Proving the ground-state spin of a five-site cluster with seven bonds as the repulsion varies

The five sites have one orbital each, and the seven bonds are 1–2–3–4–5, 1–4, 2–4 and 2–5. The Hamiltonian is H = −t Σ hᵢⱼ + U Σ nᵢ↑nᵢ↓ + V Σ (nᵢ − 1)(nⱼ − 1), where hᵢⱼ = Σσ (c†ᵢσ cⱼσ + h.c.) hops along a bond. Here t = 1 and V = 1 on the bonds, so energies are in units of t.

E(S) is the finite model's lowest energy with four electrons and total spin S. Which spin is lowest at each point of 0.25 ≤ U ≤ 1.5?

Lower bounds are rounded down (after a tiny safety margin that can shift even round values), intervals where the spin is proved are rounded inwards, and those that contain a crossing outwards. Percentages come from the printed intervals.

The one-electron levels are −3, 0 (twice), 1 and 2, so four free electrons leave an open shell, with two in the two orbitals at 0. Values on a grid prove nothing in between, but each E is a minimum of functions linear in U, and so is concave. It therefore lies above the chord through any two lower bounds, between their points, and below the straight line ⟨H(U)⟩ of any one trial state, whose slope is that state's number of doubly occupied sites. The lower bounds below come from verified Cholesky factorizations (the numbers of multiplets are 50 for S = 0 and 45 for S = 1; 0.05 s in all), and the lines from the lowest state at each point, rounded upwards.

U | E(0) ≥ | line above E(0) | E(1) ≥ | line above E(1) | other spins ≥
0.25 | −6.9784 | −7.3838 + 1.6221U | −6.2329 | −6.3636 + 0.5232U | −2.0001
0.932 | −5.8933 | −7.3456 + 1.5585U | −5.8936 | −6.3335 + 0.4721U | −2.0001
1 | −5.7875 | −7.3388 + 1.5515U | −5.8617 | −6.3286 + 0.4671U | −2.0001
1.5 | −5.2937 | −6.1494 + 0.5705U | −5.6373 | −6.2829 + 0.4305U | −2.0001

The lines above E(1) from U = 1 and 1.5 meet at U ≈ 1.248634, at a height of −5.7454. The nearest rival chord, under E(0), is at −5.5419 there and clears both ends too, so S = 1 on that whole interval. Between U = 0.25 and 0.932, the chord under E(1) minus the line −7.3838 + 1.6221U above E(0) goes from 0.745375 to −0.0215972, which gives S = 0 from 0.25 up to 0.912. The points were chosen one at a time, each near the middle of a long stretch that was still open. Using every interval's chords and the lines from its two ends, they decide this much:

point added | proved | share of the range left open
0.25 and 1.5 | S = 0 on (0.25, 0.9); S = 1 on (1.13, 1.5) | 18%
1 | S = 0 on (0.25, 0.929); S = 1 on (0.934, 1.5) | 0.40%
0.932 | S = 0 on (0.25, 0.9315); S = 1 on (0.93182, 1.5) | 0.026%

The singlet and the triplet cross somewhere in 0.93150 ≤ U ≤ 0.93182. At U = 0.932 their lines' slopes are 1.5585 and 0.4721, so raising U favours the triplet.